The magnetization curve of the spin-(½, 1) Heisenberg comb

Each cell n ∈ ℤ has spins aₙ and bₙ of lengths ½ and 1 (ħ = 1), and

H = H₀ − h Sᶻ_total, with H₀ = Σₙ [aₙ·aₙ₊₁ + aₙ·bₙ].

Bound M, the ground state's Sᶻ per cell, for h ≥ 0.

Bounds on energies, M and h are rounded outwards (lower ones down, upper ones up). Widths come from the printed bounds.

Let e(h) be the ground-state energy per cell. At h = 0.75, the translates of

K = 0.5 a₁·a₂ + 0.5 a₂·a₃ + 0.2 a₁·b₁ + 0.6 a₂·b₂ + 0.2 a₃·b₃ − 0.15 aᶻ₁ − 0.45 aᶻ₂ − 0.15 aᶻ₃ − 0.2 bᶻ₁ − 0.35 bᶻ₂ − 0.2 bᶻ₃

add up to H. The lowest sectors of K begin at −1.294 for total Sᶻ = ½ (48 states), −1.483 for 3/2 (35), −1.493 for 5/2 (18) and −1.378 for 7/2 (6). So e(0.75) ≥ −1.493.

Below, L ≤ e comes in the same way from clusters of up to seven spins, with the best added operator that cancels between translates. These are separate certificates, which are not printed, and L(0.75) = −1.4574 improves on the bound from K. A matrix-product state with ⟨H₀⟩ ≤ ε and magnetization m (both rounded safely) gives e ≤ U = ε − hm, rounded up. Reversing all spins shows that M ≥ 0 for h > 0. A ground state at h is a trial state at h′, so (h′ − h)M ≤ U(h) − L(h′), and the best h′ on each side gives the last column. A cluster certificate proves M = 1.5 for h > 3.187.

h | ε | m | U | L | proved M
0 | −1.1343 | 0 | −1.1343 | −1.146 | within ±0.27
0.25 | −1.0698 | 0.5 | −1.1948 | −1.2002 | 0.19 to 0.53
0.5 | −1.0698 | 0.5 | −1.3198 | −1.3252 | 0.478 to 0.551
0.75 | −0.9928 | 0.6069 | −1.4479 | −1.4574 | 0.49 to 0.81
1 | −0.822 | 0.8059 | −1.6279 | −1.649 | 0.68 to 0.99
1.25 | −0.7038 | 0.9119 | −1.8436 | −1.875 | 0.77 to 1.05
1.5 | −0.613 | 0.9784 | −2.0806 | −2.124 | 0.86 to 1.09
1.75 | −0.533 | 1.0277 | −2.3314 | −2.374 | 0.91 to 1.13
2 | −0.4477 | 1.0732 | −2.5941 | −2.627 | 0.95 to 1.18
2.25 | −0.3485 | 1.1199 | −2.8682 | −2.896 | 0.99 to 1.24
2.5 | −0.2262 | 1.1713 | −3.1544 | −3.182 | 1.05 to 1.29
2.75 | −0.0645 | 1.2328 | −3.4547 | −3.486 | 1.11 to 1.35
3 | 0.1836 | 1.3188 | −3.7728 | −3.798 | 1.18 to 1.41
3.25 | 0.75 | 1.5 | −4.125 | −4.125 | 1.5

The trial energy −1.0698 − 0.5h exceeds L(0.25) by at most 0.0054 and L(0.75) by at most 0.0126, so 0.5 − 0.0054/(h − 0.25) ≤ M ≤ 0.5 + 0.0126/(0.75 − h) in between. For 0.3125 ≤ h ≤ 0.4375, this keeps M within 0.41 to 0.55, where 1/2 is 1/3 of saturation. The trial state at h = 0.25 has, averaged over n, ⟨aᶻₙ⟩ = −0.075, ⟨bᶻₙ⟩ = 0.576, ⟨aₙ·aₙ₊₁⟩ = −0.176 and ⟨aₙ·bₙ⟩ = −0.894.

At h = 0.5, the rows 0.25 and 0.75 give (−1.2002 + 1.3198)/0.25 ≤ M ≤ (−1.3198 + 1.4574)/0.25. That interval depends on the cluster (a run of sites in the order a₁, b₁, a₂, …) as follows.

best of up to three clusters of each length, by the sum of both L | L(0.25) | L(0.75) | M(0.5) | width, as a part of saturation | time
a₁b₁a₂ | −1.319 | −1.663 | 0.003 to 1.38 | 92% | 0.07 s
a₁…b₂ | −1.301 | −1.594 | 0.07 to 1.10 | 69% | 0.1 s
a₁…a₃ | −1.217 | −1.472 | 0.41 to 0.61 | 13% | 0.2 s
b₁…a₄ | −1.206 | −1.462 | 0.45 to 0.57 | 8.0% | 0.5 s
first table (up to 7 spins) | −1.2002 | −1.4574 | 0.478 to 0.551 | 4.9% | 3 s

The rounded table can't prove an exactly flat plateau, but it limits how wide one can be. A state of magnetization M has ⟨H₀⟩ ≥ L + hM for every row of the first table. To be a ground state it must lie at or below every trial energy, which is possible only between the fields listed here for chosen values of M.

M | ⟨H₀⟩ ≥ | lowest h | highest h
0 | −1.146 | 0 | (−1.0698 + 1.146)/0.5 ≤ 0.16
1/2 | −1.0752 | (−1.0752 + 1.1343)/0.5 ≥ 0.11 | (−0.9928 + 1.0752)/(0.6069 − 0.5) ≤ 0.78
1 | −0.624 | (−0.624 + 0.822)/(1 − 0.8059) ≥ 1.02 | (−0.3485 + 0.624)/(1.1199 − 1) ≤ 2.30